13 strictly correlated electrons in a super-Gaussian dot with a dome-shaped core

In the continuous plane, 13 electrons have a density ρ that is the sum of a part ∝ (1 − r²/4)^(3/2) for r < 2, holding 2, and a part ∝ exp(−r³/125), holding 11. Pairs at distance d repel with w = 1/d − 1/√(d² + 4). V is the least mean repulsion of any plan, a joint distribution of the 13 positions with density ρ.

Bounds on V are rounded outwards (lower ones down, upper ones up), and percentages come from the printed numbers unless stated otherwise.

A first bound uses only ∫r²ρ ≈ 2·(8/7) + 11·16.5 ≈ 184. As Σ_{i<j} d² = 13Σ|r_i|² − |Σr_i|², the mean d² of the 78 pairs is at most (1/6)·184 ≈ 30.7, and since w is falling and convex in d², V is at least 78 times w at that d²: V ≥ 0.83.

Upper bounds. The mean number N(r) within r is 1, 2, … at r = 0.792, 1.18, 1.57, 2.05, 2.55, 2.99, 3.40, 3.82, 4.25, 4.72, 5.28, 6.06. Cut ρ into 2600 thin annuli of equal weight, deal them into 200 equally likely configurations, optimize each one's angles and rotate it at random. Placing electrons at N(r) = t, 1 + t, 2 + t, … for 0 < t < 1 gives V ≤ 3.1422, the zigzag t, 2 − t, 2 + t, 4 − t, 4 + t, … gives 3.0974, and annealing the deal gives 3.0829 (14 s).

Lower bounds. Suppose w ≥ g = u(r) + u(r′) + Σ_{l≤L} K_l(r, r′) cos lθ at all radii and mutual angles θ, where each kernel K_l is positive semidefinite. Summed over all pairs and self-pairs, its term is a sum of squared multipole moments, which average at least those of ρ (zero for l > 0). So V ≥ 12∫ρu + ½∬ρρK₀ − ½Σ∫ρK_l(r, r). A semidefinite program finds g in 20 radial splines, and interval arithmetic checks it everywhere, lowering it slightly where needed. Gaps to the best plan are relative to its repulsion:
L | unknowns | V ≥ | gap | time | g at r = r′ = 3.2
0 | 210 | 1.5149 | 51% | 5 s | 0.0071
1 | 420 | 2.4397 | 21% | 9 s | 0.0184 + 0.0187 cos θ
2 | 630 | 2.8415 | 7.8% | 13 s | 0.0312 + 0.0394 cos θ + 0.0152 cos 2θ
3 | 840 | 3.0040 | 2.6% | 11 s | 0.0430 + 0.0581 cos θ + 0.0294 cos 2θ + 0.0099 cos 3θ
4 | 1050 | 3.0564 | 0.86% | 14 s | 0.0512 + 0.0714 cos θ + 0.0393 cos 2θ + 0.0173 cos 3θ + 0.0053 cos 4θ
6 | 1470 | 3.0701 | 0.42% | 20 s | 0.0557 + 0.0786 cos θ + 0.0454 cos 2θ + 0.0220 cos 3θ + 0.0085 cos 4θ + 0.0022 cos 5θ + 0.0002 cos 6θ
8 | 1890 | 3.0709 | 0.39% | 32 s | 0.0556 + 0.0784 cos θ + 0.0453 cos 2θ + 0.0219 cos 3θ + 0.0084 cos 4θ + 0.0022 cos 5θ + 0.0003 cos 6θ + 0.0001 cos 7θ + 0.0001 cos 8θ
12 | 2730 | 3.0714 | 0.37% | 59 s | 0.0557 + 0.0786 cos θ + 0.0452 cos 2θ + 0.0219 cos 3θ + 0.0085 cos 4θ + 0.0023 cos 5θ + 0.0002 cos 6θ + 0.0001 cos 7θ + 0.0001 cos 8θ + 0.0002 cos 9θ
Terms of g under 0.00005 in size are left out.

So 3.0714 ≤ V ≤ 3.0829. What follows is uncertified. In the best plan, multipole fluctuations account for 3% of the unrounded gap (l = 0), 13% (l = 1), 4% (l = 2), 5% (l = 3), 3% (l = 4), 2% (l = 5) and 3% (l = 6). The rest is any other l, w − g on the plan's pairs, and discretization.

The bound's derivative approximates the Kantorovich potential v = δV/δρ; a trap −v would balance the repulsion. The last three columns are averages over the best plan, for an electron at r and for the count within r:
r | N(r) | ρ | v − v(7.4) | outward force | distance to nearest neighbour | count's variance
0.34 | 0.20 | 0.54 | 1.49 | 0.28 | 1.6 | 0.2
0.6 | 0.60 | 0.50 | 1.41 | 0.40 | 1.5 | 0.2
1.2 | 2.04 | 0.36 | 1.12 | 0.50 | 1.6 | 0.4
1.7 | 3.31 | 0.21 | 0.880 | 0.44 | 1.7 | 0.2
2.3 | 4.48 | 0.14 | 0.649 | 0.33 | 2.0 | 0.3
2.9 | 5.80 | 0.13 | 0.476 | 0.25 | 2.3 | 0.2
3.5 | 7.23 | 0.11 | 0.344 | 0.19 | 2.6 | 0.4
4 | 8.43 | 0.093 | 0.259 | 0.15 | 2.8 | 0.4
4.6 | 9.76 | 0.071 | 0.179 | 0.12 | 3.1 | 0.3
5.3 | 11.03 | 0.047 | 0.109 | 0.083 | 3.5 | 0.3
6.5 | 12.38 | 0.017 | 0.0333 | 0.047 | 3.9 | 0.2
7.4 | 12.80 | 0.0061 | 0 | 0.031 | 4.6 | 0.2

How closely the rounded series for g follow w at r = r′ = 3.2:
θ | w | L = 1 | L = 2 | L = 4 | L = 12
15° | 0.7357 | 0.0365 | 0.0824 | 0.1691 | 0.1909
30° | 0.2186 | 0.0346 | 0.0729 | 0.1300 | 0.1398
45° | 0.0920 | 0.0316 | 0.0591 | 0.0842 | 0.0860
60° | 0.0475 | 0.0278 | 0.0433 | 0.0473 | 0.0474
75° | 0.0283 | 0.0232 | 0.0282 | 0.0261 | 0.0279
90° | 0.0189 | 0.0184 | 0.0160 | 0.0172 | 0.0189
105° | 0.0137 | 0.0136 | 0.0078 | 0.0136 | 0.0136
120° | 0.0107 | 0.0091 | 0.0039 | 0.0105 | 0.0106
150° | 0.0079 | 0.0022 | 0.0047 | 0.0064 | 0.0078
180° | 0.0071 | −0.0003 | 0.0070 | 0.0071 | 0.0066

Each program's dual is a relaxed pair distribution. In any plan 13 + 2⟨Σ_{i<j} cos lθ⟩ is a mean square, but these distributions need to keep it nonnegative only for l ≤ L:
l | L = 1 | L = 2 | L = 4 | L = 12 | plan
1 | 0.1 | 0.2 | 0.6 | 0.4 | 0.1
2 | −134 | 0.5 | 1.1 | 1.7 | 1.9
3 | 45 | −115 | 0.4 | 0.7 | 0.6
4 | 143 | 62 | 10 | 11 | 14
5 | −37 | 17 | −53 | 5 | 3
6 | −91 | 104 | 69 | 6 | 11